A spin-7 Bose gas with collision energies 3, 2, 0, 1, 5, 3, 5, 3: bounds for all particle numbers

N bosons of spin f = 7 share one spatial mode, so each has 15 states. With n_F the number of pairs of total spin F = 0, 2, 4, 6, 8, 10, 12, 14,
H = 3 n₀ + 2 n₂ + n₆ + 5 n₈ + 3 n₁₀ + 5 n₁₂ + 3 n₁₄.
Bound the ground-state energy E_N for every N, and the energy per pair e = lim 2E_N/N².

Bounds are rounded outwards (lower ones down, upper ones up), and the certificate's constant and x_F terms down. Gaps and percentages come from the printed numbers, and pair fractions are rounded to sum to 1.

The energy per pair is linear in the fractions x_F of pairs with each F, and any condensate bounds it from above. In one Zeeman state the x_F are squared Clebsch–Gordan coefficients, and the energies are about 3 for |7⟩, 3.963 for |6⟩, 3.502 for |5⟩, 3.934 for |4⟩, 3.201 for |3⟩, 2.801 for |2⟩, 2.901 for |1⟩ and 2.972 for |0⟩. The lowest has x = (0, 0, 7938/46189, 420/3553, 660/5681, 4752/37145, 3575/22287, 2002/6555). Among all superpositions of two Zeeman states, the following have the two lowest interior minima. The state √p |7⟩ + √(1 − p) |−6⟩ has at most 3 p² + (107/27) (1 − p)² + 2.0966 p(1 − p), which is at most 2.218 at p = 0.599. The state √p |7⟩ + √(1 − p) |−7⟩ has at most 3 p² + 3 (1 − p)² + 2.9204 p(1 − p), which is at most 2.231 at p = 1/2. Varying all 15 amplitudes gives e ≤ 2.135, with x ≈ (0.019, 0.124, 0.195, 0.124, 0.034, 0.004, 0.013, 0.487).

For k = 1, …, 14, the rank-k multipole's square, N + 2 Σ R_k(F) n_F with the 6j symbol R_k(F) = 15{7 7 F; 7 7 k}, isn't negative. So G_k = Σ R_k(F) x_F ≥ −1/(N − 1), which tends to 0. Minimizing over the x_F under such conditions bounds e from below. Start from e ≥ 0 at x₄ = 1, and each time impose the violated one that gains most. Only the closest runners-up are named, and bounds come from the unrounded minima.
1. G₁ = (−56 x₀ − 53 x₂ − 46 x₄ − 35 x₆ − 20 x₈ − x₁₀ + 22 x₁₂ + 49 x₁₄)/56 is −23/28 there. Imposing G₁ ≥ 0 gives e ≥ 1.452, at x₄ = 49/95 and x₁₄ = 46/95. In its place, G₆ (which was −0.43) would give 0.692, G₁₁ (which was −0.23) would give 0.670 and G₉ (which was −0.28) would give 0.573.
2. G₁₁ ≈ −x₀ + 0.4559 x₂ − 0.2299 x₄ − 0.0426 x₆ + 0.3713 x₈ + 0.1123 x₁₀ + 0.0069 x₁₂ + 5×10⁻⁵ x₁₄ is −0.119 there. Imposing G₁₁ ≥ 0 gives e ≥ 1.827, at x₂ ≈ 0.169, x₄ ≈ 0.335 and x₁₄ ≈ 0.496. In its place, G₆ (which was −0.20) would give 1.678, G₉ (which was −0.14) would give 1.658 and G₁₂ (which was −0.093) would give 1.560.
3. G₆ = (369512 x₀ + 29051 x₂ − 159158 x₄ + 70665 x₆ + 62700 x₈ − 123101 x₁₀ + 147862 x₁₂ + 20449 x₁₄)/369512 is −0.10 there. Imposing G₆ ≥ 0 gives e ≥ 1.861, at x₂ ≈ 0.1151, x₄ ≈ 0.1849, x₆ ≈ 0.2345 and x₁₄ ≈ 0.4655. In its place, G₈ (which was −0.049) would give 1.857.
4. G₁₀ ≈ x₀ − 0.5065 x₂ + 0.3929 x₄ − 0.3331 x₆ + 0.2083 x₈ + 0.2637 x₁₀ + 0.0296 x₁₂ + 0.0003 x₁₄ is −0.0636 there. Imposing G₁₀ ≥ 0 gives e ≥ 2.040, at x₀ ≈ 0.0360, x₂ ≈ 0.1917, x₄ ≈ 0.2115, x₆ ≈ 0.0664 and x₁₄ ≈ 0.4944. In its place, G₇ (which was −0.0092) would give 1.888.
5. G₈ ≈ x₀ − 0.3177 x₂ + 0.0043 x₄ + 0.1697 x₆ − 0.2353 x₈ + 0.2083 x₁₀ + 0.2117 x₁₂ + 0.0061 x₁₄ is −0.0097 there. Imposing G₈ ≥ 0 gives e ≥ 2.058, at x₀ ≈ 0.036, x₂ ≈ 0.181, x₄ ≈ 0.199, x₆ ≈ 0.082, x₁₀ ≈ 0.020 and x₁₄ ≈ 0.482. In its place, G₁₂ (which was −0.027) would give 2.055.
6. G₁₂ ≈ x₀ − 0.2668 x₂ − 0.1796 x₄ + 0.4002 x₆ + 0.2117 x₈ + 0.0296 x₁₀ + 0.0011 x₁₂ + 5×10⁻⁶ x₁₄ is −0.015 there. Imposing G₁₂ ≥ 0 gives e ≥ 2.062, at x₀ ≈ 0.028, x₂ ≈ 0.153, x₄ ≈ 0.201, x₆ ≈ 0.111, x₈ ≈ 0.020, x₁₀ ≈ 0.013 and x₁₄ ≈ 0.474.
All 14 now hold. As Σ x_F = 1,
3 x₀ + 2 x₂ + x₆ + 5 x₈ + 3 x₁₀ + 5 x₁₂ + 3 x₁₄ ≥ 2.0622 + 0.8796 G₁ + 6.189 G₁₁ + 2.852 G₆ + 3.468 G₁₀ + 1.364 G₈ + 0.3224 G₁₂ + 1.0165 x₁₂,
so for every N, 2.0622 N(N − 1) − 15.075 N ≤ 2E_N ≤ 2.135 N(N − 1). This certificate is rounded.

Unrounded, the best condensate has, for k ≤ 8, G₁ ≈ 0.045, G₂ ≈ 0.54, G₃ ≈ 0.14, G₄ ≈ 0.12, G₅ ≈ 0.099, G₆ ≈ 0.0051, G₇ ≈ 0.029, G₈ ≈ 0.00023. With its energy rounded up to 2.135, the excess of 0.0728 over 2.0622 comes from the certificate's terms (multiplier times value in the unrounded state), led by 0.8796·0.0448 for G₁ (54%), 2.852·0.00509 for G₆ (20%), 1.0165·0.0129 for x₁₂ (18%) and 0.3224·0.00796 for G₁₂ (4%).

Any q of the bosons have at least the q-particle ground energy, so that energy per pair also bounds e. It can be taken for the plain H, or after subtracting the best multiples of the G_k.
q | levels | e ≥, plain | e ≥, with G_k | gap | time
2 | 8 | 0.000 | 2.062 | 6.7% | 1 ms
3 | 32 | 1.274 | 2.062 | 6.7% | 0.3 s
4 | 126 | 1.483 | 2.062 | 6.7% | 0.9 s
Gaps are shares of 193/60 − 2.135, the gain over the mean pair energy. So 2.062 ≤ e ≤ 2.135. With the energy capped at that upper bound, the linear program proves that the optimal condensate has x₀ ≤ 0.047 and a spin per boson, √(56 G₁), of at most 2.15.

At finite N, the bounds on E_N are:
N | ≥ (same certificate) | ≥ (linear program at this N) | ≤ (diagonalization) | ≤ (condensate)
4 | −17.8 | 5.1 | 9.0 | 12.9
5 | −17.1 | 10.3 | 17.1 | 21.4
6 | −14.3 | 17.3 | 26.6 | 32.1
8 | −2.6 | 36.6 | 52.5 | 59.8